A particle in a polyiamond of 44 triangles

·· ·· ·· ·· ·· ·· ·· ▲A ·· ▲B ·· ·· ·· ··
·· ·· ·· ·· ·· ·· ▲C ▼D ▲E ▼F ▲G ▼H ▲I ▼J
·· ·· ·· ▲K ▼L ▲M ▼N ▲O ▼P ▲Q ▼R ▲S ·· ··
·· ▼T ▲U ▼V ▲W ▼X ▲Y ▼Z ▲a ▼b ▲c ▼d ▲e ··
▼f ▲g ▼h ▲i ·· ·· ·· ·· ·· ▲j ▼k ▲l ▼m ▲n
·· ▼o ·· ·· ·· ·· ·· ·· ·· ▼p ▲q ▼r ·· ··

These equilateral triangles of side 1 are joined along their common edges. Bound the lowest eigenvalue λ₁ of the continuum −∇² with hard walls. How fast do the bounds converge?

Bounds are rounded outwards (lower ones down, upper ones up), and the tabulated levels μ are rounded down. Gaps and errors come from the printed numbers.

The area is 11√3, so Faber–Krahn gives λ₁ ≥ 0.9535. Along the three lattice directions, chord lengths ℓ are at most (5, 5, 4) in P; (5, 4, 4) in D, E and F; (6, 5, 3) in b, c, d and e. Each chord costs at least π²/ℓ², |∇ψ|² is 2/3 of the three squared derivatives' sum, and no triangle, listed or not, has a smaller Σ1/ℓ² than the first, so λ₁ ≥ (2π²/3)(1/25 + 1/25 + 1/16) ≥ 0.9376.

Crouzeix–Raviart functions are linear on each triangle and match only at edge midpoints. Their lowest level μ obeys μu = 16u − 4s, where s sums u over the other edges of an edge's two triangles. By Collatz–Wielandt, the largest s/u for any positive u on the 51 inner edges bounds μ from below:

edge | u | s | s/u ≤
AD | 28 | 38 + 62 = 100 | 3.572
BF | 36 | 68 + 58 = 126 | 3.500
CD | 38 | 28 + 44 + 62 = 134 | 3.527
CN | 44 | 38 + 49 + 70 = 157 | 3.569
DE | 62 | 28 + 38 + 68 + 88 = 222 | 3.581
EF | 68 | 36 + 62 + 88 + 58 = 244 | 3.589
EP | 88 | 62 + 68 + 90 + 96 = 316 | 3.591
FG | 58 | 36 + 68 + 38 + 64 = 206 | 3.552
GH | 38 | 58 + 64 + 12 = 134 | 3.527
GR | 64 | 58 + 38 + 82 + 51 = 229 | 3.579
HI | 12 | 38 + 4 = 42 | 3.500
IJ | 4 | 12 | 3.000
KL | 10 | 9 + 26 = 35 | 3.500
KV | 9 | 10 + 9 + 11 = 30 | 3.334
LM | 26 | 10 + 49 + 34 = 93 | 3.577
MN | 49 | 44 + 26 + 34 + 70 = 174 | 3.552
MX | 34 | 26 + 49 + 20 + 26 = 121 | 3.559
NO | 70 | 44 + 49 + 90 + 68 = 251 | 3.586
OP | 90 | 88 + 70 + 68 + 96 = 322 | 3.578
OZ | 68 | 70 + 90 + 39 + 45 = 244 | 3.589
PQ | 96 | 88 + 90 + 82 + 83 = 343 | 3.573
QR | 82 | 64 + 96 + 83 + 51 = 294 | 3.586
Qb | 83 | 96 + 82 + 54 + 66 = 298 | 3.591
RS | 51 | 64 + 82 + 37 = 183 | 3.589
Sd | 37 | 51 + 51 + 30 = 132 | 3.568
TU | 5 | 9 + 6 = 15 | 3.000
UV | 9 | 9 + 5 + 6 + 11 = 31 | 3.445
Uh | 6 | 5 + 9 + 4 + 3 = 21 | 3.500
VW | 11 | 9 + 9 + 20 = 38 | 3.455
WX | 20 | 34 + 11 + 26 = 71 | 3.550
XY | 26 | 34 + 20 + 39 = 93 | 3.577
YZ | 39 | 68 + 26 + 45 = 139 | 3.565
Za | 45 | 68 + 39 + 54 = 161 | 3.578
ab | 54 | 83 + 45 + 66 = 194 | 3.593
bc | 66 | 83 + 54 + 51 + 49 = 237 | 3.591
cd | 51 | 37 + 66 + 49 + 30 = 182 | 3.569
ck | 49 | 66 + 51 + 26 + 32 = 175 | 3.572
de | 30 | 37 + 51 + 18 = 106 | 3.534
em | 18 | 30 + 22 + 12 = 64 | 3.556
fg | 2 | 4 + 2 = 6 | 3.000
gh | 4 | 6 + 2 + 2 + 3 = 13 | 3.250
go | 2 | 2 + 4 = 6 | 3.000
hi | 3 | 6 + 4 = 10 | 3.334
jk | 26 | 49 + 9 + 32 = 90 | 3.462
jp | 9 | 26 + 5 = 31 | 3.445
kl | 32 | 49 + 26 + 22 + 17 = 114 | 3.563
lm | 22 | 18 + 32 + 17 + 12 = 79 | 3.591
lr | 17 | 32 + 22 + 7 = 61 | 3.589
mn | 12 | 18 + 22 = 40 | 3.334
pq | 5 | 9 + 7 = 16 | 3.200
qr | 7 | 17 + 5 = 22 | 3.143

So μ ≥ 16 − 4×97/27 = 44/27, from ab. Liu's bound 1/λ₁ ≤ 1/μ + (0.1893h)² allows for what such functions miss on triangles of side h. With h = 1 it gives λ₁ ≥ 1.539. From above, take a continuous piecewise linear ψ with these values on the lattice with h = 1/2, where dots lie on the wall:

                                 ·       ·
                               ·   ·   ·   ·
                             ·   3   ·   4   ·   ·   ·   ·   ·
                           ·   7  10  11   8   4   1   0   ·
                 ·   ·   ·   9  15  18  16  10   ·   ·   ·
               ·   2   4   9  16  20  20  16   9   ·
     ·   ·   ·   2   4   8  12  16  18  17  13   7   ·
       ·   0   1   2   4   6   9  10  11  11   9   5   ·
 ·   ·   ·   0   ·   ·   ·   ·   ·   ·   ·   6   6   3   ·
   ·   0   0   0   ·                   ·   3   4   3   1   ·
     ·   0   ·   ·   ·               ·   1   2   2   ·   ·   ·
       ·   ·                           ·   1   1   ·
         ·                               ·   ·   ·

With Σψ² = 4884 and Σψψ′ = 12747 over neighbouring pairs, λ₁ ≤ 32(14652 − 12747)/(14652 + 12747) ≤ 2.225. On finer meshes, the same two methods give:

h | edges | μ | lower | upper | gap/upper | time
1/2 | 234 | 1.90087 | 1.8690 | 2.2131 | 16% | 30 ms
1/4 | 996 | 1.9787 | 1.9699 | 2.0941 | 5.9% | 40 ms
1/8 | 4104 | 2.00937 | 2.00711 | 2.05437 | 2.3% | 0.2 s
1/16 | 16656 | 2.021724 | 2.02115 | 2.03990 | 0.92% | 1.6 s (also bounding λ₂ to λ₅)

Given λ₂ ≥ 3.49 from the last mesh, Lehmann–Goerisch with 4289 quartic functions narrows this to 2.030404 ≤ λ₁ ≤ 2.030504.

Against λ₁ ≈ 2.03045, halving h divides the lower bound's error by 2.67, 2.59 and 2.51 in turn, and the upper bound's by 2.87, 2.66 and 2.53. The widest corners are 300°, where ψ grows as r^(3/5), so the factor should tend to 2^(6/5) = 2.30 rather than 4.